A few dressed operators in place of all of T1 and T2: 9 electrons in 7 orbitals of the radical O=CC[Si]=O with the three bonds at C2 each 16° out of plane

The radical C₂H₃O₂Si (SMILES O=CC[Si]=O, with its heavy atoms numbered from the left), with the three bonds at C2 each 16° out of plane. Bond lengths in Å: O1–C2 1.20; Si–O5 1.51. We keep 9 electrons in 7 delocalized ROHF/6-31G orbitals of the doublet, named by their main parts, and freeze the other 36. Filled in the mean field: 1 = σ(O1–C2) + sp(O1), 2 = σ(O1–C2) − sp(O1), 3 = π(O1–C2), 4 = p(O1). Half filled: 5 = sp(Si) + p(O5). Empty: 6 = π*(O1–C2), 7 = σ*(O1–C2).

H = Σ h_pq E_pq + ½ Σ (pq|rs)(E_pq E_rs − δ_qr E_ps), where E_pq = a_p†a_q + b_p†b_q, and a and b annihilate up and down electrons. Our bounds are for this finite model, defined by these rounded integrals, with h_pq = h_qp, (pq|rs) = (qp|rs) = (rs|pq) and all others zero. Repulsion integrals under 15 were replaced by their mean field. All energies are in millihartree.
h11 = −6103, h22 = −5266, h33 = −4635, h44 = −5169, h55 = −1752, h66 = −3872, h77 = −4005, h12 = 21, h17 = −766, h27 = −274, h35 = 307, h36 = −866, h45 = −92, h56 = 384, h57 = −1, h67 = −112
(11|11) = 815, (11|22) = 674, (11|33) = 623, (11|44) = 711, (11|55) = 177, (11|66) = 557, (11|77) = 709, (22|22) = 769, (22|33) = 567, (22|44) = 679, (22|55) = 167, (22|66) = 505, (22|77) = 590, (33|33) = 558, (33|44) = 567, (33|55) = 177, (33|66) = 520, (33|77) = 562, (44|44) = 760, (44|55) = 170, (44|66) = 489, (44|77) = 590, (55|55) = 363, (55|66) = 186, (55|77) = 182, (66|66) = 552, (66|77) = 561, (77|77) = 697
(12|12) = 117, (13|13) = 98, (14|14) = 122, (16|16) = 42, (17|17) = 129, (23|23) = 39, (24|24) = 57, (26|26) = 38, (27|27) = 83, (34|34) = 25, (36|36) = 160, (37|37) = 31, (46|46) = 15, (47|47) = 31, (67|67) = 42
(11|12) = 66, (11|17) = 140, (11|27) = 25, (11|35) = −47, (11|36) = 121, (11|45) = 18, (11|56) = −55, (11|67) = 19, (22|12) = −65, (22|17) = 83, (22|27) = 86, (22|35) = −47, (22|36) = 150, (22|45) = 19, (22|56) = −52, (22|67) = 18, (33|17) = 75, (33|35) = −36, (33|36) = 81, (33|56) = −48, (44|12) = −43, (44|17) = 146, (44|27) = 69, (44|35) = −49, (44|36) = 162, (44|45) = 22, (44|56) = −51, (44|67) = 19, (55|35) = 15, (55|56) = 25, (66|12) = 38, (66|17) = 22, (66|27) = −30, (66|35) = −20, (66|56) = −43, (77|12) = 92, (77|17) = 70, (77|27) = −20, (77|35) = −30, (77|36) = 32, (77|56) = −47
(12|27) = −61, (12|36) = −72, (13|16) = 43, (13|23) = −17, (13|26) = −44, (13|67) = 47, (14|24) = −47, (14|47) = 42, (16|23) = −28, (16|26) = −16, (16|37) = 26, (17|27) = 68, (17|35) = −18, (17|36) = 100, (23|26) = 21, (26|36) = 15, (26|67) = −19, (27|36) = 81, (34|46) = 17, (35|36) = −28

Can we bound the energy E of the lowest doublet to within 0.5 with a few well-chosen sums of cubic operators? The variational 2-RDM (two-electron reduced density matrix) lower bound, or bootstrap, is a semidefinite program. Its unknowns are the one- and two-body moments (expectation values), and it minimizes ⟨H⟩ under conditions that the true state meets. The moments that it finds, the minimizer, need not be those of any state. They can be taken real, and averaged over spin rotations. For an open shell, averaging over rotations makes the program smaller but the bound weaker. We start with the sum rules ⟨N⟩ = 9, ⟨E_pq N⟩ = 9⟨E_pq⟩ and ⟨S²⟩ = ¾, and with ⟨O†O⟩ ≥ 0 for every O that removes two electrons (the P condition), adds two (Q) or moves one (G). The three-index conditions T1 and T2 are large, so we impose them only on a few chosen operators, such as eigenvectors of their matrices at the current minimizer. Each can give a separate inequality, or a row of a small matrix, which covers their combinations too. At each step we try further conditions, shortlist them by their results, and from that list keep the cheapest that meets the target, or else the cheapest that gains at least three quarters as much as the best.

For orbital 1, say, α1 = a1†a1, β1 = b1†b1, α1′ = 1 − α1, n1 = E11, m1 = 2 − n1, q1 = n1 − 1, S1 is its spin, and z1 and d1 project on zero and double occupation. A configuration lists the number of electrons in each orbital. The upper bound comes from a trial state, here the lowest doublet eigenvector, at −25510.93. Its main configurations, with their weights rounded down, are 2222100 95.5%, 2202120 2.5%, 2112111 0.55%, 1212111 0.42%, 2202210 0.17%, 2212110 0.16%. Numbers are computed in floating point unless they are called proved. Proved bounds are rounded outwards. Unproved energies and gains can be off by 1 in their last digit, as we round them so that they add up. Working uses the printed numbers, an expectation value given without working uses the unrounded moments, and a 0 may be a small number rounded.

Step 1. P, Q and G give −25515.45, which leaves a gap of 4.52. We show a few of the moments, rounded, in units of 10⁻⁴. We mostly pick ones that differ a lot from the trial state's, or that a test below depends on.
moment | meaning | trial state | minimizer
d6 | π*(O1–C2) doubly occupied | 272 | 304
q5 | excess electrons in orbital 5 | 19 | 68
S3·S5 | spin correlation of π(O1–C2) and orbital 5 | −1 | 136
S5·S6 | spin correlation of orbital 5 and π*(O1–C2) | 0 | −197
S5·S7 | spin correlation of orbital 5 and σ*(O1–C2) | 0 | 37
E65 | an electron from orbital 5 to π*(O1–C2) | 65 | −81
E72E63 | electrons from orbital 2 to σ*(O1–C2) and from π(O1–C2) to π*(O1–C2) | −1463 | −1610
Against the trial state, the minimizer changes the terms of H that move no electrons by +8.2. Among the others, it saves most on moving two electrons from orbital 2 and π(O1–C2) to π*(O1–C2) and σ*(O1–C2) (−2.4), then an electron from orbital 5 to π*(O1–C2) (−2.0), then a pair from orbital 1 to σ*(O1–C2) (−1.8).

Erdahl's T1 condition is ⟨O†O + OO†⟩ ≥ 0 for any sum O of products of three annihilators. The three-body terms cancel. T2 is like T1, but for products of a creator followed by two annihilators.
We count one eigenvector for each spin multiplet, and mark the quartets with a star. T1's lowest eigenvalues are −146, −62, −51, −24, −22, −18, −17*, −17, −14, −11, −9.2, −8.4, −6.9. T2's lowest eigenvalues are −161, −142, −90*, −60, −56, −54, −51*, −51, −45, −37, −35, −34, −32. The lowest eigenvector of T2 begins 0.78 a3†a5b3 + 0.39 b3†b5b3 − 0.38 a3†b5a3 + 0.10 a2†a5b3 + 0.09 a3†a5b2. These terms carry 92% of its weight, and on their own give ⟨O†O + OO†⟩ = −111.

To find the numbered tests, we scan thousands of simple three-index inequalities at the minimizer, and pick a few that it breaks, favouring short ones with a large estimated gain.

(1) This tests the spins and occupations of π(O1–C2), orbital 5 and π*(O1–C2) with the T2 operators u = b6†a5a6 and v = b3†a3a5, writing (u,v) for ⟨u†v + vu†⟩.
(u,u) = ⟨α5α6β6′ + α5′α6′β6⟩ = ⟨β6 + α5α6 − α5β6 − α6β6⟩ = 371 + 129 − 260 − 304 = −64, which is already impossible
(v,v) = ⟨α3β3′α5 + α3′β3α5′⟩ = ⟨α3′ − α3′β3′ − α3′α5 + β3′α5⟩ = 376 − 314 − 163 + 254 = 153
(u,v) = ⟨a3†b6†b3a6⟩ = 50
For O = 2u − v, (O,O) = 4(−64) + 153 − 4(50) = −303, which is impossible. The trial state gives 124.

T2′ extends T2 by letting each of its two squares add its own single annihilators, on any of the same orbitals, to O. Braces limit O to some orbitals. Eigenvectors halfway to the trial state are taken at the mean of its moments and the minimizer's.
A condition's cost is its number of Lagrange multipliers: one for an equation or inequality, and r(r + 1)/2 for each spin block with r rows, which makes 3724 for P, Q and G. Its gain is the rise in the bound when we add it and solve again.
condition | cost | gain
lowest T1 eigenvector | 1 | 0.24
lowest T2 eigenvector | 1 | 0.21
(1) with any coefficients | 3 | 0.16
11 lowest T1 eigenvectors as separate inequalities | 11 | 0.58
11 lowest T2 eigenvectors as separate inequalities | 11 | 0.52
22 lowest T1 eigenvectors as separate inequalities | 22 | 0.64
T1 on {3,5,6} | 37 | 0.58
11 lowest T2 eigenvectors as one matrix | 48 | 0.77
11 lowest T2 eigenvectors halfway to the trial state as one matrix | 48 | 1.31
11 lowest T1 eigenvectors as one matrix | 56 | 1.07
T2′ on the commutators [H, a_p] | 231 | 0.00
We keep the 11 lowest T2 eigenvectors halfway to the trial state as one matrix, and the gap falls to 3.21.

Step 2.
moment | meaning | trial state | minimizer
n6 | electrons in π*(O1–C2) | 679 | 761
m1n7 | holes in orbital 1 times electrons in σ*(O1–C2) | 115 | 141
m2n7 | holes in orbital 2 times electrons in σ*(O1–C2) | 122 | 150
S3·S5 | spin correlation of π(O1–C2) and orbital 5 | −1 | −33
E71² | a pair from orbital 1 to σ*(O1–C2) | −680 | −809

T1's lowest eigenvalues are −24, −23, −16, −11, −9.7, −9.4, −7.7, −7.0, −6.6*, −5.7, −5.0, −3.8, −2.5*. T2's lowest eigenvalues are −31, −27, −24, −23, −22, −21, −20, −18, −18, −17, −16, −16*, −15. The lowest eigenvector of T2 begins 0.34 a3†a6b3 + 0.31 a3†b5a5 − 0.28 a3†a5b3 + 0.25 b3†b6b3 − 0.20 b3†b5b3. These terms carry 39% of its weight, and on their own give ⟨O†O + OO†⟩ = 1000, so the small terms are what makes it negative.

(2) This tests the amplitude for moving an electron from orbital 1 to orbital 2 with the T1 operators u = b1a2a7 and v = a1b1a7.
(u,u) = ⟨β1α2α7 + β1′α2′α7′⟩ = ⟨α7 + β1′α2′ − β1′α7 − α2′α7⟩ = 91 + 9 − 27 − 54 = 19
(v,v) = ⟨α1β1α7 + α1′β1′α7′⟩ = ⟨α7 + α1′β1′ − α1′α7 − β1′α7⟩ = 91 + 22 − 43 − 27 = 43
(u,v) = ⟨a2†a1β1′ − a2†a1α7⟩ = −7 − (−40) = 33
For O = 3u − 2v, (O,O) = 9(19) + 4(43) − 12(33) = −53, which is impossible. The trial state gives 75. Mixing in 53/128 ≈ 41% of the trial state would repair it, so alone it can close at most that much of the gap.

Three sets in braces give the orbitals for each of O's three factors.
To search for good orbitals for a type of condition, we estimate the gains of many choices, solve with up to three of the most promising, and list the best. Other candidates may just take the orbitals of a numbered test. In all we solve with 11 conditions, and list 10.
condition | cost | gain
lowest T1 eigenvector | 1 | 0.12
(2) alone | 1 | 0.05
11 lowest T1 eigenvectors as separate inequalities | 11 | 0.45
11 lowest T2 eigenvectors as separate inequalities | 11 | 0.45
11 lowest T1 eigenvectors as one matrix | 56 | 0.69
11 lowest T1 eigenvectors halfway to the trial state as one matrix | 56 | 0.77
11 lowest T2 eigenvectors halfway to the trial state as one matrix | 56 | 1.00
11 lowest T2 eigenvectors as one matrix | 66 | 0.79
11 lowest T2 eigenvectors in one matrix with those kept | 213 | 1.00
T2 on {3,6,7}†{1,2}{2,7} | 276 | 0.14
We keep the 11 lowest T2 eigenvectors halfway to the trial state as one matrix, and the gap falls to 2.21.

Step 3. The unit is now 10⁻⁵.
moment | meaning | trial state | minimizer
d7 | σ*(O1–C2) doubly occupied | 378 | 432
S2·S7 | spin correlation of orbital 2 and σ*(O1–C2) | −416 | −489
S5·S6 | spin correlation of orbital 5 and π*(O1–C2) | 3 | −128
S5·S7 | spin correlation of orbital 5 and σ*(O1–C2) | 1 | 84
E72E63 | electrons from orbital 2 to σ*(O1–C2) and from π(O1–C2) to π*(O1–C2) | −14633 | −15724

T1's lowest eigenvalues are −156, −118, −110, −78, −72, −59, −51*, −42, −34, −24, −23, −16*, −11. T2's lowest eigenvalues are −199, −189, −179, −167, −158, −149, −142, −132*, −121, −116, −112, −103, −93*. The lowest eigenvector of T2 begins 0.34 a7†b6a6 − 0.20 b6†b7b3 − 0.18 b5†b7b1 − 0.18 b5†b7b2 + 0.16 a7†b7a6. These terms carry 25% of its weight, and on their own give ⟨O†O + OO†⟩ = 503.

(3) This tests the amplitude for moving an electron from orbital 1 to orbital 2 with the T2 operators u = b7†a2a7, v = b7†a1a7 and w = b6†a3a7.
(u,u) = ⟨α2α7β7′ + α2′α7′β7⟩ = ⟨α7 − α2′α7 + α2′β7 − α7β7⟩ = 926 − 510 + 184 − 432 = 168
(v,v) = ⟨α1α7β7′ + α1′α7′β7⟩ = ⟨α7 − α1′α7 + α1′β7 − α7β7⟩ = 926 − 422 + 255 − 432 = 327
(w,w) = ⟨α3β6′α7 + α3′β6α7′⟩ = ⟨α7 + α3′β6 − α3′α7 − β6α7⟩ = 926 + 2886 − 261 − 503 = 3048
(u,v) = ⟨a2†a1α7 − a2†a1β7⟩ = −402 − (−172) = −230
(u,w) = ⟨−a3†b7†b6a2⟩ = 132
(v,w) = ⟨−a3†b7†b6a1⟩ = 426
For O = 6u + 5v − w, (O,O) = 36(168) + 25(327) + 3048 + 60(−230) − 12(132) − 10(426) = −2373, which is impossible. The trial state gives 1999. So alone it can close at most 2373/4372 ≈ 54% of the gap.

We solve with 11 conditions, and list 10.
condition | cost | gain
lowest T1 eigenvector | 1 | 0.04
(3) alone | 1 | 0.06
11 lowest T1 eigenvectors as separate inequalities | 11 | 0.17
11 lowest T2 eigenvectors as separate inequalities | 11 | 0.22
9 lowest T1 eigenvectors halfway to the trial state as one matrix | 37 | 0.33
11 lowest T2 eigenvectors halfway to the trial state as one matrix | 48 | 0.49
11 lowest T1 eigenvectors as one matrix | 56 | 0.31
11 lowest T2 eigenvectors as one matrix | 56 | 0.38
T1 on {5}{3,6,7}{1,2,3,5,6,7} | 345 | 0.11
11 lowest T2 eigenvectors in one matrix with those kept | 445 | 0.64
We keep the 11 lowest T2 eigenvectors halfway to the trial state as one matrix, and the gap falls to 1.72.

Step 4.
moment | meaning | trial state | minimizer
z1 | orbital 1 empty | 132 | 178
S2·S5 | spin correlation of orbital 2 and orbital 5 | 1 | 173
S5·S6 | spin correlation of orbital 5 and π*(O1–C2) | 3 | −159
E31E76 | electrons from orbital 1 to π(O1–C2) and from π*(O1–C2) to σ*(O1–C2) | −2312 | −2577
E72E63 | electrons from orbital 2 to σ*(O1–C2) and from π(O1–C2) to π*(O1–C2) | −14633 | −15436
Against the trial state, the minimizer changes the terms of H that move no electrons by +3.59. Among the others, it saves most on moving two electrons from orbital 2 and π(O1–C2) to π*(O1–C2) and σ*(O1–C2) (−1.30), then a pair from orbital 1 to σ*(O1–C2) (−0.90), then two electrons from orbital 1 and π(O1–C2) to π*(O1–C2) and σ*(O1–C2) (−0.68).

T1's lowest eigenvalues are −134, −117, −76, −61, −48, −45, −34*, −32, −26, −17, −9.6, −4.1, −1.7*. T2's lowest eigenvalues are −181, −165, −155, −123, −118, −103, −89, −84, −77, −76*, −75, −71*, −70. The lowest eigenvector of T2 begins 0.34 a1†a5b1 − 0.29 a7†b7a5 + 0.28 a3†a5b3 + 0.25 a2†a5b2 + 0.23 a2†a5b1 + 0.23 a1†a5b2. These terms carry 45% of its weight, and on their own give ⟨O†O + OO†⟩ = 26.

(4) This tests the amplitude for moving an electron from orbital 1 to orbital 2 with the T2 operators u = b1†a1a7, v = b2†a1a7 and w = b3†a1a6.
(u,u) = ⟨α1β1′α7 + α1′β1α7′⟩ = ⟨α1′ − α1′β1′ − α1′α7 + β1′α7⟩ = 426 − 178 − 404 + 237 = 81
(v,v) = ⟨α1β2′α7 + α1′β2α7′⟩ = ⟨α1′ − α1′β2′ − α1′α7 + β2′α7⟩ = 426 − 67 − 404 + 172 = 127
(w,w) = ⟨α1β3′α6 + α1′β3α6′⟩ = ⟨α1′ − α1′β3′ − α1′α6 + β3′α6⟩ = 426 − 210 − 129 + 2833 = 2920
(u,v) = ⟨b2†b1α1′ − b2†b1α7⟩ = −69 − (−168) = 99
(u,w) = ⟨−a7†b3†b1a6⟩ = 401
(v,w) = ⟨−a7†b3†b2a6⟩ = 107
For O = 8u − 5v − w, (O,O) = 64(81) + 25(127) + 2920 − 80(99) − 16(401) + 10(107) = −1987, which is impossible. The trial state gives 2461. So alone it can close at most 1987/4448 ≈ 45% of the gap.

We solve with 11 conditions, and list 10.
condition | cost | gain
lowest T1 eigenvector | 1 | 0.01
lowest T2 eigenvector | 1 | 0.01
(4) alone | 1 | 0.05
11 lowest T1 eigenvectors as separate inequalities | 11 | 0.08
11 lowest T2 eigenvectors as separate inequalities | 11 | 0.08
9 lowest T1 eigenvectors halfway to the trial state as one matrix | 37 | 0.15
11 lowest T1 eigenvectors as one matrix | 56 | 0.13
11 lowest T2 eigenvectors as one matrix | 56 | 0.12
T1 on {3,5}{5,6}{3,4,5,7} | 238 | 0.06
11 lowest T2 eigenvectors in one matrix with those kept | 762 | 0.43
We keep the 11 lowest T2 eigenvectors in one matrix with those kept, and the gap falls to 1.29.

Step 5. The unit is now 10⁻⁴.
moment | meaning | trial state | minimizer
S3·S5 | spin correlation of π(O1–C2) and orbital 5 | −1 | 5
S3·S6 | spin correlation of π(O1–C2) and π*(O1–C2) | −78 | −69
S5·S6 | spin correlation of orbital 5 and π*(O1–C2) | 0 | −15
E71² | a pair from orbital 1 to σ*(O1–C2) | −680 | −729
E62E73 | electrons from orbital 2 to π*(O1–C2) and from π(O1–C2) to σ*(O1–C2) | 641 | 714

T1's lowest eigenvalues are −4.1, −3.1, −2.6*, −2.3, −1.9, −1.5, −1.1, −0.9, −0.7, −0.3. T2's lowest eigenvalues are −5.6, −4.9, −4.7, −4.6, −4.3*, −4.1, −4.0, −4.0*, −3.8, −3.7*, −3.7, −3.6, −3.5. The lowest eigenvector of T2 begins 0.30 a1†a5b1 − 0.26 a6†b5a5 + 0.26 a3†a5b3 − 0.24 a3†a6b3 − 0.23 b3†b6b3. These terms carry 34% of its weight, and on their own give ⟨O†O + OO†⟩ = 527.

We solve with 9 conditions, and list 8.
condition | cost | gain
10 lowest T1 eigenvectors as separate inequalities | 10 | 0.08
11 lowest T2 eigenvectors as separate inequalities | 11 | 0.24
7 lowest T1 eigenvectors halfway to the trial state as one matrix | 22 | 0.13
11 lowest T2 eigenvectors as one matrix | 42 | 0.31
11 lowest T2 eigenvectors halfway to the trial state as one matrix | 42 | 0.40
10 lowest T1 eigenvectors as one matrix | 46 | 0.12
T2 on {1,7}†{1,2}{3,6} | 172 | 0.01
11 lowest T2 eigenvectors in one matrix with those kept | 1126 | 0.41
We keep the 11 lowest T2 eigenvectors halfway to the trial state as one matrix, and the gap falls to 0.89.

Step 6.
moment | meaning | trial state | minimizer
S2·S5 | spin correlation of orbital 2 and orbital 5 | 0 | 3
S3·S5 | spin correlation of π(O1–C2) and orbital 5 | −1 | 4
S5·S6 | spin correlation of orbital 5 and π*(O1–C2) | 0 | −12
E73² | a pair from π(O1–C2) to σ*(O1–C2) | −271 | −336
E74² | a pair from p(O1) to σ*(O1–C2) | −282 | −339

T1's lowest eigenvalues are −3.9, −2.7, −2.0, −1.6, −1.0, −0.4, −0.3, 0.0. T2's lowest eigenvalues are −4.8, −3.7, −3.3, −3.2, −3.1, −2.9, −2.7, −2.5, −2.5, −2.3, −2.2, −2.1*, −2.1. The lowest eigenvector of T2 begins 0.41 a6†b5a5 − 0.32 a7†b7a5 + 0.22 a2†a5b2 + 0.19 b3†b6b3 + 0.18 a7†a7b5. These terms carry 39% of its weight, and on their own give ⟨O†O + OO†⟩ = 356.

condition | cost | gain
lowest T1 eigenvector | 1 | 0.02
8 lowest T1 eigenvectors as separate inequalities | 8 | 0.04
4 lowest T1 eigenvectors halfway to the trial state as one matrix | 10 | 0.05
11 lowest T2 eigenvectors as separate inequalities | 11 | 0.04
22 lowest T2 eigenvectors as separate inequalities | 22 | 0.05
8 lowest T1 eigenvectors as one matrix | 36 | 0.05
11 lowest T2 eigenvectors as one matrix | 66 | 0.06
11 lowest T2 eigenvectors in one matrix with those kept | 1698 | 0.20
We keep the 11 lowest T2 eigenvectors in one matrix with those kept, and the gap falls to 0.69.

We stop here, at our limit of six steps.

These six additions cost 2654, and fall short of the target. Leaving out each addition in turn would lose 0.00, 0.00, 0.00, 0.00, 0.00 and 0.20. For comparison, P, Q and G would leave 2.13 with all of T1 at a cost of 6958, or 0.15 with all of T2′ at a cost of 74781.

For the member of the multiplet with Sz = S, which S₊ annihilates, instead of the average over rotations, P, Q and G alone would cost 10675 and leave an energy gap of 2.98.

For the conditions that we kept, the Lagrange multipliers write H as a constant plus terms with nonnegative expectation values (a sum-of-squares certificate, too long to print). Rounding them and the trial state, checking in exact arithmetic and rounding the result outwards proves −25511.62 ≤ E ≤ −25510.93.
Evaluating the certificate in the trial state shows where the remaining gap is, rounded so as to add up: 0.01 in P, 0.10 in Q, 0.16 in G and 0.42 in step 6's addition. The other conditions have under 0.01 each.